Casimir bounds for Ni₄Cr₄ as a triple cubane

Sites 1, 2, 7, 8 are Ni²⁺ (s = 1); sites 3, 4, 5, 6 are Cr³⁺ (s = 3/2). H = Σ J Sᵢ·Sⱼ over 16 bonds (model values, cm⁻¹):
J = 20 on 1–3, 1–4, 2–3, 2–4, 3–4, 5–6, 5–7, 5–8, 6–7, 6–8
J = 16 on 3–5, 3–6, 4–5, 4–6
J = 10 on 1–2, 7–8
Bound E₀, the lowest of its 20,736 energies, by splitting H into solvable pieces.

Bounds are rounded outwards (lower ones down, upper ones up). Gaps, the slack and its shares come from the printed numbers.

If H is a sum of pieces, E₀ is at least the sum of their lowest eigenvalues. S(A) sums the spins on the sites A, so S(A)² = Σ s(s+1) + 2Σ Sᵢ·Sⱼ. Two such spins of sizes a and b, coupled to c (written a ⊗ b → c), have S(A)·S(B) = [c(c+1) − a(a+1) − b(b+1)]/2. Images are under the 32 symmetries generated by (7 8), (5 6), (3 4), (1 2) and (1 7)(2 8)(3 5)(4 6).

Minimizing each bond, E₀ ≥ −2×10×1×(1 + 1) − 8×20×1×(3/2 + 1) − 2×20×(3/2)×(3/2 + 1) − 4×16×(3/2)×(3/2 + 1) = −830. That would need S₃·S(1,2,4,5,6) = −2×2.5 − 3×3.75 = −16.25, below its minimum −11.25.

A star is a site with some of its neighbours. A linear program shares the couplings among stars:
  8 S₃·S(1,2,4,5,6) ≥ −8×(3/2)×(13/2 + 1) = −90; likewise S₄·S(1,2,3,5,6), S₅·S(3,4,6,7,8) and S₆·S(3,4,5,7,8)
  5 S₁·S(2,3,4) ≥ −5×1×(4 + 1) = −25; likewise S₂·S(1,3,4), S₇·S(5,6,8) and S₈·S(5,6,7)
  2 S₃·S(1,2,4) ≥ −2×(3/2)×(7/2 + 1) = −13.5; likewise S₄·S(1,2,3), S₅·S(6,7,8) and S₆·S(5,7,8)
  5 S₁·S(3,4) ≥ −5×1×(3 + 1) = −20; likewise S₂·S(3,4), S₇·S(5,6) and S₈·S(5,6)
Pairs in several pieces get their full J: 2×5 = 10 on 1–2; 8 + 2×5 + 2 = 20 on 1–3; 2×8 + 2×2 = 20 on 3–4; 2×8 = 16 on 3–5 (and pairs equivalent by symmetry). So E₀ ≥ −4×90 − 4×25 − 4×13.5 − 4×20 = −594. No weights do better: ⟨Sᵢ·Sⱼ⟩ = −1 on 1–2, 7–8; −2 on 1–3, 1–4, 2–3, 2–4, 5–7, 5–8, 6–7, 6–8; −2.75 on 3–4, 5–6; −2.25 on 3–5, 3–6, 4–5, 4–6 obeys all such inequalities at this energy. But it makes S(3,4,5,6)² = 15 + 2×(−2×2.75 − 4×2.25) = −14, below its minimum 0.

Adding triangles and tetrahedra:
  3 S₃·S(1,2,5,6) ≥ −3×(3/2)×(5 + 1) = −27; likewise S₄·S(1,2,5,6), S₅·S(3,4,7,8) and S₆·S(3,4,7,8)
  5 S(1,2,3,4)² ≥ 0; likewise S(5,6,7,8)²
  5 S(3,4,5,6)² ≥ 0
  7 S₁·S(3,4) ≥ −7×1×(3 + 1) = −28; likewise S₂·S(3,4), S₇·S(5,6) and S₈·S(5,6)
Pairs in several pieces get their full J: 10 + 7 + 3 = 20 on 1–3; 2×10 = 20 on 3–4; 10 + 2×3 = 16 on 3–5 (and pairs equivalent by symmetry). Subtract the squares' s(s+1) terms, 40×3.75 + 20×2 = 190. So E₀ ≥ −4×27 − 4×28 − 190 = −410. Bicliques such as S(3,4)·S(1,2,5,6) gain nothing.

S(A)², S(B)² and S(A)·S(B) commute, so mixed pieces are solvable too, bonded or not:
  8 S(3,4)·S(1,2,5,6) + 8 S(3,4)² is least at 3 ⊗ 5 → 2: 8×(−18) + 8×12 = −48 [2 images]
  12 S(1,2)·S(3,4) + 5 S(1,2)² + 2 S(3,4)² is least at 2 ⊗ 3 → 1: 12×(−8) + 5×6 + 2×12 = −42 [2 images]
Pairs in several pieces get their full J: 12 + 8 = 20 on 1–3; 16 + 4 = 20 on 3–4; 2×8 = 16 on 3–5 (and pairs equivalent by symmetry). Subtract the squares' s(s+1) terms, 40×3.75 + 20×2 = 190. So E₀ ≥ −2×48 − 2×42 − 190 = −370.

Any state's mean energy bounds E₀ from above. A collinear state with 3, 4, 7, 8 down frustrates 1–2, 3–4, 5–6, 7–8 and gives −4×36 − 8×30 + 2×10 + 2×45 = −274. In a coupled state Sᵢ acts as gᵢS(A) (projection theorem), with g = 1 at first. Joining A to B adds the energy K times the product S(A)·S(B), where K = Σ J gᵢgⱼ over the bonds between them:
  Align S(1,2,5,6) to 5: g = 1/5 for s = 1 and 3/10 for s = 3/2, inner bonds 10×1 + 20×2.25 = 55.
  Align S(3,4,7,8) to 5: g = 1/5 for s = 1 and 3/10 for s = 3/2, inner bonds 20×2.25 + 10×1 = 55.
  S(1,2,5,6) with S(3,4,7,8), 5 ⊗ 5 → 0: product (0 − 30 − 30)/2 = −30, K = 8×20×(1/5)×(3/10) + 4×16×(3/10)×(3/10) = 15.36, energy −460.8.
So E₀ ≤ 2×55 − 460.8 = −350.8, with S = 0.

method | certified E₀ | relative gap to −358.12
16 bonds | ≥ −830.00 | 132%
+ 120 stars | ≥ −594.00 | 66%
+ 15 triangles and tetrahedra | ≥ −410.00 | 14%
+ 27 bicliques | ≥ −410.00 | 14%
4 pieces as above | ≥ −370.00 | 3.3%
SDP, ⟨O†O⟩ ≥ 0 for O linear in the spins (6 moments, <0.1 s) | ≥ −488.18 | 36%
SDP, O quadratic (53 moments, 0.1 s) | ≥ −358.34 | 0.061%
collinear | ≤ −274.00 | 23%
coupled | ≤ −350.80 | 2.0%
diagonalization (blocks ≤ 601, 0.3 s) | −358.13 to −358.12 | 0

Uncertified ⟨Sᵢ·Sⱼ⟩, averaged over images, in the ground state (coupled state in brackets): 1.00 (1.00) on 1–2, −1.92 (−1.80) on 1–3, 2.25 (2.25) on 3–4, −2.51 (−2.70) on 3–5. The last split's slack, −358.12 + 370 = 11.88, divides among its pieces by how far their means in that state (from unrounded correlations) exceed their minima:
piece | mean | minimum | share with images
12 S(1,2)·S(3,4) + 5 S(1,2)² + 2 S(3,4)² | −38.26 | −42 | 63%
8 S(3,4)·S(1,2,5,6) + 8 S(3,4)² | −45.8 | −48 | 37%

Diagonalization finds S = 0 for the ground state. It puts other total spins, led by 1, above −344.25, so at least 13.87 cm⁻¹ higher.